Casimir inequalities for a spin-(1, 1, ½, ½, ½) Heisenberg strip with five sites, two triangles and two hexagons per cell

Each cell n ∈ ℤ has spins aₙ, bₙ, cₙ, dₙ and fₙ of lengths 1, 1, ½, ½ and ½ (ħ = 1), and

H = Σₙ [aₙ·bₙ + aₙ·dₙ + dₙ·bₙ₊₁ + bₙ·cₙ + bₙ·fₙ + cₙ·aₙ₊₁ + fₙ·aₙ₊₁ + cₙ·fₙ].

Bound the ground-state energy per cell, e, in exact rationals by adding angular momenta.

Bounds and percentage ranges are rounded outwards (lower ends down, upper ends up). The gap and percentages come from the printed bounds.

Averaged over n, let x = ⟨aₙ·bₙ⟩, y = ⟨aₙ·dₙ + dₙ·bₙ₊₁⟩/2, z = ⟨bₙ·cₙ + bₙ·fₙ + cₙ·aₙ₊₁ + fₙ·aₙ₊₁⟩/4 and u = ⟨cₙ·fₙ⟩, so that e = x + 2y + 4z + u. A block here is two groups of spins, with one coupling inside each and one between them. The pairs in a group of total length A add up to [A(A + 1) − Σs(s + 1)]/2, and groups of lengths A ≥ B have a scalar product in [−B(A + 1), AB]. A block's lowest level, averaged over its images under the lattice's symmetries, is a linear inequality on the means, and a linear program combines these.

Single bonds give x ≥ −2, y ≥ −1, z ≥ −1 and u ≥ −3/4, so e ≥ −2 − 2 − 4 − 3/4 = −35/4 = −8.75.

Blocks of three spins:
- b₁·(a₁ + c₁) ≥ −1×(3/2 + 1), so x + z ≥ −5/2 (the last optimum had −3).
- d₁·(a₁ + b₂) ≥ −½×(2 + 1), so y ≥ −3/4 (was −1).
- c₁·(b₁ + a₂) ≥ −½×(2 + 1), so z ≥ −3/4 (was −1).
- With c₁ + f₁ of length 0 or 1, b₁·(c₁ + f₁) + 2 c₁·f₁ is at least 0 − 3/2 = −3/2 or −2 + 1/2 = −3/2, so z + u ≥ −3/4 (was −7/4).
Then e = (x + z) + 2y + 2z + (z + u) ≥ −5/2 − 3/2 − 3/2 − 3/4 = −25/4 = −6.25. An optimal point is x = −7/4, y = −3/4, z = −3/4, u = 0.

Blocks of four spins:
- b₂·(d₁ + a₂ + c₂) ≥ −1×(2 + 1), so x + y + z ≥ −3 (was −13/4).
- With c₁ + f₁ of length 0 or 1, (b₁ + a₂)·(c₁ + f₁) + 3 c₁·f₁ is at least 0 − 9/4 = −9/4 or −3 + 3/4 = −9/4, so 4z + 3u ≥ −9/4 (was −3).
Then e = (x + y + z) + y + (5/3)z + (1/3)(4z + 3u) ≥ −3 − 3/4 − 5/4 − 3/4 = −23/4 = −5.75. An optimal point is x = −3/2, y = −3/4, z = −3/4, u = 1/4.

Blocks of five spins:
- a₂·(c₁ + f₁ + b₂ + d₂) ≥ −1×(5/2 + 1), so x + y + 2z ≥ −7/2 (was −15/4).
Then e = (x + y + 2z) + y + (2/3)z + (1/3)(4z + 3u) ≥ −7/2 − 3/4 − 1/2 − 3/4 = −11/2 = −5.5. An optimal point is x = −5/4, y = −3/4, z = −3/4, u = 1/4. Such blocks of six gain nothing in x, y, z and u alone.

All two-group blocks of up to six among seven consecutive spins (ordered a₁, b₁, c₁, d₁, f₁, a₂, …), with 15 unknowns, stay at −11/2.

From above, take products of blocks in which two groups at full length are coupled to their least total spin. The projection theorem gives the moments, and a bond between blocks has their product. Periods of 1 and 2 cells were searched.
- Single spins, repeated every two cells: point a₁, c₁, f₁, b₂, d₂ up and b₁, d₁, a₂, c₂, f₂ down. Then x = −1, y = −1/2, z = −1/2 and u = 1/4, so e ≤ −15/4 = −3.75.
- Pairs: nothing lower was found.
- Up to five spins, repeated every two cells: couple d₁ + a₂ + c₂ + f₂ (spin 5/2) with b₂ to total spin 3/2, pointing down, so that, for example, ⟨a₂·b₂⟩ = −7/5, ⟨d₁·b₂⟩ = −7/10, ⟨aᶻ₂⟩ = −21/25, ⟨dᶻ₁⟩ = −21/50 and ⟨bᶻ₂⟩ = 3/5; likewise d₂ + a₃ + c₃ + f₃ with b₃, pointing up. Then x = −7/5, y = (−2×441/1250 − 2×7/10)/4 = −329/625, z = (−4×7/10 − 4×441/1250)/8 = −329/625 and u = 1/4, so e ≤ −10771/2500 = −4.3084.

Numerically, locally translation-invariant density matrices on 9 spins certify e ≥ −5.296 (0.5 s for the best cluster tried), and a matrix-product state of bond dimension 32 certifies e ≤ −5.017 (2 s). The gap between the rational bounds −11/2 and −10771/2500 is 1.19, about 24% of |e| ≈ 5.017. By the numerical bounds, the rational lower bound's own error is 17 to 41% of that gap.

The matrix-product state has x = −1.244, y = −0.653, z = −0.679 and u = 0.250 (uncertified). Its excess over −11/2, which includes its own error, is the sum of each inequality's slack times its multiplier:

inequality | slack | multiplier | product
x + y + 2z ≥ −7/2 | 0.245 | 1 | 0.245
y ≥ −3/4 | 0.097 | 1 | 0.097
z ≥ −3/4 | 0.071 | 2/3 | 0.047
4z + 3u ≥ −9/4 | 0.284 | 1/3 | 0.095

These products, from the rounded means, add up to 0.484.

With coupling J on the u bonds, e = x + 2y + 4z + Ju. Other blocks then matter too:
- a₁·(b₁ + d₁) ≥ −1×(3/2 + 1), so x + y ≥ −5/2.

J | optimal x, y, z, u | e ≥
0 to 3/2 | −5/4, −3/4, −3/4, 1/4 | −23/4 + (1/4)J
3/2 to 3 | −7/4, −3/4, −1/2, −1/12 | −21/4 − (1/12)J
3 to 4 | −7/4, −3/4, 0, −3/4 | −13/4 − (3/4)J